Sharing the kinetic energy among the terms of the potential −0.5/r + r

In the continuum in three dimensions, H = −∇² + V(r) (ħ = 1, mass ½), with V(r) = −0.5/r + r. Bound the lowest level E for ℓ = 0, ℓ = 1 and ℓ = 3 by splitting H into two one-term problems. Errors, in brackets, are relative to the kinetic energy.

Bounds are rounded outwards (lower ones down, upper ones up), and the scaled levels ε are rounded down. Errors come from the printed numbers.

Give each term a share x of T = −∇². The lowest level of a sum is at least the sum of the lowest levels, which by scaling are 0.25ε/x for −0.5/r and x^(1/3) ε for r. Each ε is the level for coefficients of unit size. It depends on λ, where the centrifugal term is (λ² − ¼)/r². For −1/r, ε = −1/(1 + 2λ)². Validated node counts bound ε from below in the other cases. The best shares make ⟨T⟩ equal in the pieces' own ground states. Next, λ²/r² can have its own shares y, so that a piece's kinetic part is proportional to x(−d²/dr² − 1/(4r²)) + yλ²/r², and its own λ is λ√(y/x). The best y make the pieces agree on ⟨1/r²⟩ too. Moments are uncertified, as is a piece's slack, which is its energy in the true state minus its lowest level. Errors are measured from the middle of the true level's interval.

For ℓ = 0, λ = 0.5, and the true level has 1.895904 < E < 1.895905, ⟨T⟩ ≈ 0.944 and ⟨1/r²⟩ ≈ 1.48. With ε = −0.25 and 2.3381, equal shares give −0.1250 + 1.8558, or E ≥ 1.730 (18%), and ⟨T⟩ ≈ 0.250 and 1.24. Shares 0.257 and 0.743 give −0.2432 + 2.1177, or E ≥ 1.874 (2.3%), with ⟨T⟩ ≈ 0.946 and 0.950, and ⟨1/r²⟩ ≈ 1.89 and 1.37. With both kinds of share:
term | x | y | own λ | ε | level | ⟨1/r²⟩ | share of slack
−0.5/r | 0.16 | 0.387 | 0.77762 | −0.153158 | −0.23931 | 1.51 | 82%
r | 0.84 | 0.613 | 0.42713 | 2.25543 | 2.12809 | 1.50 | 18%
This sums to E ≥ 1.8887 (0.76%), so y removes 67% of the error. The radial function exp(−½(r/b)²) has ⟨H⟩ ≈ 1.5/b² − 0.56419/b + 1.12838b. At b = 1.27 that is 0.9300 − 0.4442 + 1.4330, so E ≤ 1.919 (2.4%). The radial function exp(−½(r/b)^1.6) has ⟨H⟩ ≈ 0.977966/b² − 0.47533/b + 1.394248b. At b = 1.02 that is 0.939990 − 0.466010 + 1.422133, so E ≤ 1.89612 (0.023%).

For ℓ = 1, λ = 1.5, and the true level has 3.099449 < E < 3.099450, ⟨T⟩ ≈ 1.21 and ⟨1/r²⟩ ≈ 0.346. With ε = −0.0625 and 3.36125, equal shares give −0.031 + 2.668, or E ≥ 2.63 (39%), and ⟨T⟩ ≈ 0.0625 and 1.78. Shares 0.113 and 0.887 give −0.13827 + 3.22955, or E ≥ 3.0912 (0.68%), with ⟨T⟩ ≈ 1.22 and 1.21, and ⟨1/r²⟩ ≈ 0.408 and 0.340. With both kinds of share:
term | x | y | own λ | ε | level | ⟨1/r²⟩
−0.5/r | 0.052 | 0.144 | 2.4962 | −0.0278492 | −0.133890 | 0.344
r | 0.948 | 0.856 | 1.4254 | 3.29054 | 3.232486 | 0.346
This sums to E ≥ 3.09859 (0.071%), so y removes 90% of the error. The radial function r exp(−½(r/b)^1.7) has ⟨H⟩ ≈ 1.715401/b² − 0.317908/b + 1.8112324b. At b = 1.19 that is 1.211356 − 0.267150 + 2.155367, so E ≤ 3.09958 (0.011%).

For ℓ = 3, λ = 3.5, and the true level has 4.8902282 < E < 4.8902283, ⟨T⟩ ≈ 1.74 and ⟨1/r²⟩ ≈ 0.114. With ε = −0.015625 and 5.05092, equal shares give −0.008 + 4.009, or E ≥ 4.00 (51%), and ⟨T⟩ ≈ 0.0156 and 2.67. Shares 0.0474 and 0.9526 give −0.08241 + 4.96982, or E ≥ 4.8874 (0.16%), with ⟨T⟩ ≈ 1.74 and 1.74, and ⟨1/r²⟩ ≈ 0.124 and 0.114. With both kinds of share:
term | x | y | own λ | ε | level | ⟨1/r²⟩
−0.5/r | 0.018 | 0.0537 | 6.0453 | −0.00583552 | −0.081049 | 0.114
r | 0.982 | 0.9463 | 3.4358 | 5.00135 | 4.971160 | 0.114
This sums to E ≥ 4.89011 (0.0068%), so y removes 96% of the error. The radial function r³ exp(−½(r/b)^1.7) has ⟨H⟩ ≈ 2.8123423/b² − 0.2062462/b + 2.60552422b. At b = 1.27 that is 1.7436557 − 0.1623986 + 3.3090158, so E ≤ 4.890273 (0.0026%).